Testing a trial state with one node for a Coulomb-plus-quadratic potential in three dimensions

(a) A particle in three dimensions has H = −∇² + V with V = 9r² − 1/r (ħ²/2m = 1). E₀ < E₁ < … are its levels with angular momentum ℓ = 1. Writing ψ = rYf(r), with Y a spherical harmonic, makes f a radial function in 5 dimensions, with ∇²f = f″ + 4f′/r and weight r⁴. The state f = (r − 3/4)φ with φ = e^(−3r) has as many nodes as the eigenfunction of E₁, and mean energy C. Prove or refute the claim E₁ ≤ C.
(b) As in (a), with V = 9r² − 4/r.

Bounds are rounded outwards (lower ones down, upper ones up), and C is rounded towards E₁. Gaps and percentages come from the rounded numbers as printed.

(a) The variational principle covers the trial state only if it is orthogonal to the exact lowest state. Here f′/φ = 13/4 − 3r. Averaging over the normalized φ², ⟨rⁿ⁺¹⟩/⟨rⁿ⟩ = (n + 5)/6, so ⟨1/r⟩ = 3/2, ⟨r⟩ = 5/6, ⟨r²⟩ = 5/6, ⟨r³⟩ = 35/36 and ⟨r⁴⟩ = 35/27. Then
  norm = ⟨r² − 3r/2 + 9/16⟩ = 5/6 − 5/4 + 9/16 = 7/48
  kinetic = ⟨9r² − 39r/2 + 169/16⟩ = 15/2 − 65/4 + 169/16 = 29/16
  potential = ⟨9r⁴ − 27r³/2 + 81r²/16 − r + 3/2 − 9/(16r)⟩ = 35/3 − 105/8 + 135/32 − 5/6 + 3/2 − 27/32 = 31/12
so C = (29/16 + 31/12)/(7/48) = 211/7 > 30.14.

The isotonic potential V₀ = 9r² − 23/(64r²) has levels eₙ = 3(4n + 19/4). Since
  r²(V − V₀ + 16/23) = 16r²/23 − r + 23/64 = (16/23)(r − 23/32)² ≥ 0
min–max gives E₁ ≥ 105/4 − 16/23 = 2351/92.

A second Ritz value is always an upper bound. Take φ = r² e^(−5r) and the orthogonal χ = (r − 9/10)φ. Matrix elements are taken as (g, Hh) = ∫(g′h′ + Vgh). Averaging over the normalized φ², ⟨rⁿ⁺¹⟩/⟨rⁿ⟩ = (n + 9)/10, so ⟨1/r²⟩ = 25/14, ⟨1/r⟩ = 5/4, ⟨r⟩ = 9/10, ⟨r²⟩ = 9/10, ⟨r³⟩ = 99/100 and ⟨r⁴⟩ = 297/250. Then
  (φ, Hφ) = ⟨9r² + 25 − 21/r + 4/r²⟩ = 81/10 + 25 − 105/4 + 50/7 = 1959/140
  (φ, Hχ) = ⟨9r³ − 81r²/10 + 25r − 97/2 + 249/(10r) − 18/(5r²)⟩ = 891/100 − 729/100 + 45/2 − 97/2 + 249/8 − 45/7 = 443/1400
  (χ, Hχ) = ⟨9r⁴ − 81r³/5 + 3229r²/100 − 76r + 1521/20 − 2781/(100r) + 81/(25r²)⟩ = 2673/250 − 8019/500 + 29061/1000 − 342/5 + 1521/20 − 2781/80 + 81/14 = 6687/2800
  ‖χ‖² = ⟨r² − 9r/5 + 81/100⟩ = 9/10 − 81/50 + 81/100 = 9/100
The Ritz values solve (E − 1959/140)(E − 743/28) = 196249/176400, so E₀ ≤ 2837/140 − √((439/70)² + 196249/176400) < 13.91 and E₁ ≤ 2837/140 + √((439/70)² + 196249/176400) < 26.63. That is less than C, so the claim is true here.

So 25.55 ≤ E₁ ≤ 26.63, a gap of 8.9% of the spacing E₁ − E₀ (12.1). Numerically (uncertified) E₁ ≈ 25.817. On the same scale the lower bound misses it by 2.2%, and the upper by 6.7%.

(b) Here f′/φ = 13/4 − 3r. Averaging over the normalized φ², ⟨rⁿ⁺¹⟩/⟨rⁿ⟩ = (n + 5)/6, so ⟨1/r⟩ = 3/2, ⟨r⟩ = 5/6, ⟨r²⟩ = 5/6, ⟨r³⟩ = 35/36 and ⟨r⁴⟩ = 35/27. Then
  norm = ⟨r² − 3r/2 + 9/16⟩ = 5/6 − 5/4 + 9/16 = 7/48
  kinetic = ⟨9r² − 39r/2 + 169/16⟩ = 15/2 − 65/4 + 169/16 = 29/16
  potential = ⟨9r⁴ − 27r³/2 + 81r²/16 − 4r + 6 − 9/(4r)⟩ = 35/3 − 105/8 + 135/32 − 10/3 + 6 − 27/8 = 197/96
so C = (29/16 + 197/96)/(7/48) = 53/2 = 26.5.

Let ξ = P exp(−∫W dr) have one node. States that vanish at ξ's node form a subspace of codimension one, on which Barta's argument works on each side, so E₁ ≥ inf U with U = Hξ/ξ = V + div W − W² + (2WP′ − ∇²P)/P and div W = W′ + 4W/r. W is chosen to cancel the pole, and primes mean d/dr. Take P = r − 5/6 and W = 3r − 1/10. Then
  2WP′ − ∇²P = 6r − 1/5 − 4/r = (6 + 24/(5r))(r − 5/6)
  V + div W − W² = 3r/5 + 1499/100 − 22/(5r)
  U = 3r/5 + 2099/100 + 2/(5r)
  r(U − 439/20) = 3r²/5 − 24r/25 + 2/5 = (3/5)(r − 4/5)² + 2/125 ≥ 0
so E₁ ≥ 439/20 = 21.95.

Take φ = r² e^(−11r/2) and the orthogonal χ = (r − 9/11)φ. Averaging over the normalized φ², ⟨rⁿ⁺¹⟩/⟨rⁿ⟩ = (n + 9)/11, so ⟨1/r²⟩ = 121/56, ⟨1/r⟩ = 11/8, ⟨r⟩ = 9/11, ⟨r²⟩ = 90/121, ⟨r³⟩ = 90/121 and ⟨r⁴⟩ = 1080/1331. Then
  (φ, Hφ) = ⟨9r² + 121/4 − 26/r + 4/r²⟩ = 810/121 + 121/4 − 143/4 + 121/14 = 8332/847
  (φ, Hχ) = ⟨9r³ − 81r²/11 + 121r/4 − 225/4 + 300/(11r) − 36/(11r²)⟩ = 810/121 − 7290/1331 + 99/4 − 225/4 + 75/2 − 99/14 = 2715/18634
  (χ, Hχ) = ⟨9r⁴ − 162r³/11 + 17557r²/484 − 173r/2 + 3555/44 − 3294/(121r) + 324/(121r²)⟩ = 9720/1331 − 14580/1331 + 790065/29282 − 1557/22 + 3555/44 − 1647/44 + 81/14 = 349785/204974
  ‖χ‖² = ⟨r² − 18r/11 + 81/121⟩ = 90/121 − 162/121 + 81/121 = 9/121
The Ritz values solve (E − 8332/847)(E − 38865/1694) = 819025/2869636, so E₀ ≤ 55529/3388 − √((22201/3388)² + 819025/2869636) < 9.82 and E₁ ≤ 55529/3388 + √((22201/3388)² + 819025/2869636) < 22.97. That is less than C, so the claim is true here.

So 21.95 ≤ E₁ ≤ 22.97, a gap of 8.0% of the spacing E₁ − E₀ (12.7). Numerically (uncertified) E₁ ≈ 22.140. On the same scale the lower bound misses it by 1.5%, and the upper by 6.5%.